The hyperfine ground state of a trapped electron with 32 nuclei

A spin 1/2, S₁, has H = Σ A S₁·I (model values, MHz) with 6 × ³⁹K (I = 3/2, A = 24), 6 × ³⁹K (I = 3/2, A = 5), 8 × ³⁵Cl (I = 3/2, A = 4) and 12 × ¹⁹F (I = 1/2, A = 1). Bound the lowest energy E₀.

Bounds are rounded outwards (lower ones down, upper ones up), term by term in the sums for δ. Errors come from the printed bounds.

E₀ is at least the sum of the minima of H's parts, and for spins a ≤ b a dot product lies between −a(b+1) and ab. Nucleus by nucleus, E₀ ≥ −6×24×(1/2)×(3/2 + 1) − 6×5×(1/2)×(3/2 + 1) − 8×4×(1/2)×(3/2 + 1) − 12×1×(1/2)×(1/2 + 1) = −266.5.

Call the groups' total spins S₂ to S₅. A star of bonds has no sign problem, so by Perron–Frobenius the ground state has each at its largest size, K = 6×3/2 = 9 for S₂, 6×3/2 = 9 for S₃, 8×3/2 = 12 for S₄ and 12×1/2 = 6 for S₅. Lieb–Mattis gives its total spin, S = |9 + 9 + 12 + 6 − 1/2| = 71/2. The collinear state gives E₀ ≤ −(1/2)×(24×9 + 5×9 + 4×12 + 1×6) = −157.5, and group by group E₀ ≥ −24×(1/2)×(9 + 1) − 5×(1/2)×(9 + 1) − 4×(1/2)×(12 + 1) − 1×(1/2)×(6 + 1) = −174.5.

Slice the couplings into nested layers, each with one coupling to a sum of spins S(…):
  19 S₁·S₂ ≥ −19×(1/2)×(9 + 1) = −95
  S₁·S(2,3) ≥ −1×(1/2)×(18 + 1) = −9.5
  3 S₁·S(2,3,4) ≥ −3×(1/2)×(30 + 1) = −46.5
  S₁·S(2,3,4,5) ≥ −1×(1/2)×(36 + 1) = −18.5
So E₀ ≥ −169.5.

For spin 1/2 and A > 0 the ground state has every group up and the central spin down, mixed with single flip-flops. Its energy is −ΣAK/2 − δ, where the secular equation reads δ = Σ A²K/(2ΣAK + 2δ − A). Here 2ΣAK = 630 and A²K = 24²×9 = 5184, 5²×9 = 225, 4²×12 = 192, 1²×6 = 6. The right side falls with δ, so upper and lower bounds alternate, starting from half the largest A:
  δ ≤ 12 gives δ ≥ 5184/630 + 225/649 + 192/650 + 6/653 ≥ 8.228 + 0.346 + 0.295 + 0.009 = 8.878
  δ ≥ 8.878 gives δ ≤ 5184/623.756 + 225/642.756 + 192/643.756 + 6/646.756 ≤ 8.311 + 0.351 + 0.299 + 0.01 = 8.971
  δ ≤ 8.971 gives δ ≥ 5184/623.942 + 225/642.942 + 192/643.942 + 6/646.942 ≥ 8.3084 + 0.3499 + 0.2981 + 0.0092 = 8.9656
  δ ≥ 8.9656 gives δ ≤ 5184/623.9312 + 225/642.9312 + 192/643.9312 + 6/646.9312 ≤ 8.3087 + 0.35 + 0.2982 + 0.0093 = 8.9662
So E₀ ≥ −(630/4 + 8.9662) = −166.4662, and E₀ ≤ −166.4656.

From above, couple spins of sizes a and b to c (a ⊗ b → c), step by step. In a coupled state Sᵢ acts as gᵢS(X) (projection theorem), with g = 1 at first. Joining X to Y adds the energy G times the product S(X)·S(Y), where G = Σ A gᵢgⱼ over the bonds between them:
  Align S(3,4,5) to 27: g = 2/9 for spin 6, 1/3 for spin 9 and 4/9 for spin 12.
  S₁ with S₂, 1/2 ⊗ 9 → 17/2: product (80.75 − 0.75 − 90)/2 = −5, G = 24, energy −120; g scales by (0.75 − 5)/80.75 = −1/19 and 20/19.
  S(1,2) with S(3,4,5), 17/2 ⊗ 27 → 71/2: product (1295.75 − 80.75 − 756)/2 = 229.5, G = 5×(−1/19)×(1/3) + 4×(−1/19)×(4/9) + 1×(−1/19)×(2/9) = −11/57, energy −1683/38.
So E₀ ≤ −120 − 1683/38 = −6243/38, with S = 71/2.

Diagonalizing 5 states certifies −166.4660 ≤ E₀ ≤ −166.4659 MHz. Measured from the upper end, and relative to the 8.9659 that it gains below the collinear state, the errors are 1116% for nuclei, 90% for groups, 34% for layers, <0.01% for δ's lower bound on E₀ and 24% for the coupled state. At total Sᶻ = 71/2, ⟨Sᶻ⟩ ≈ −0.472 for S₁, 8.974 for S₂, 8.999 for S₃, 11.999 for S₄ and 6.000 for S₅.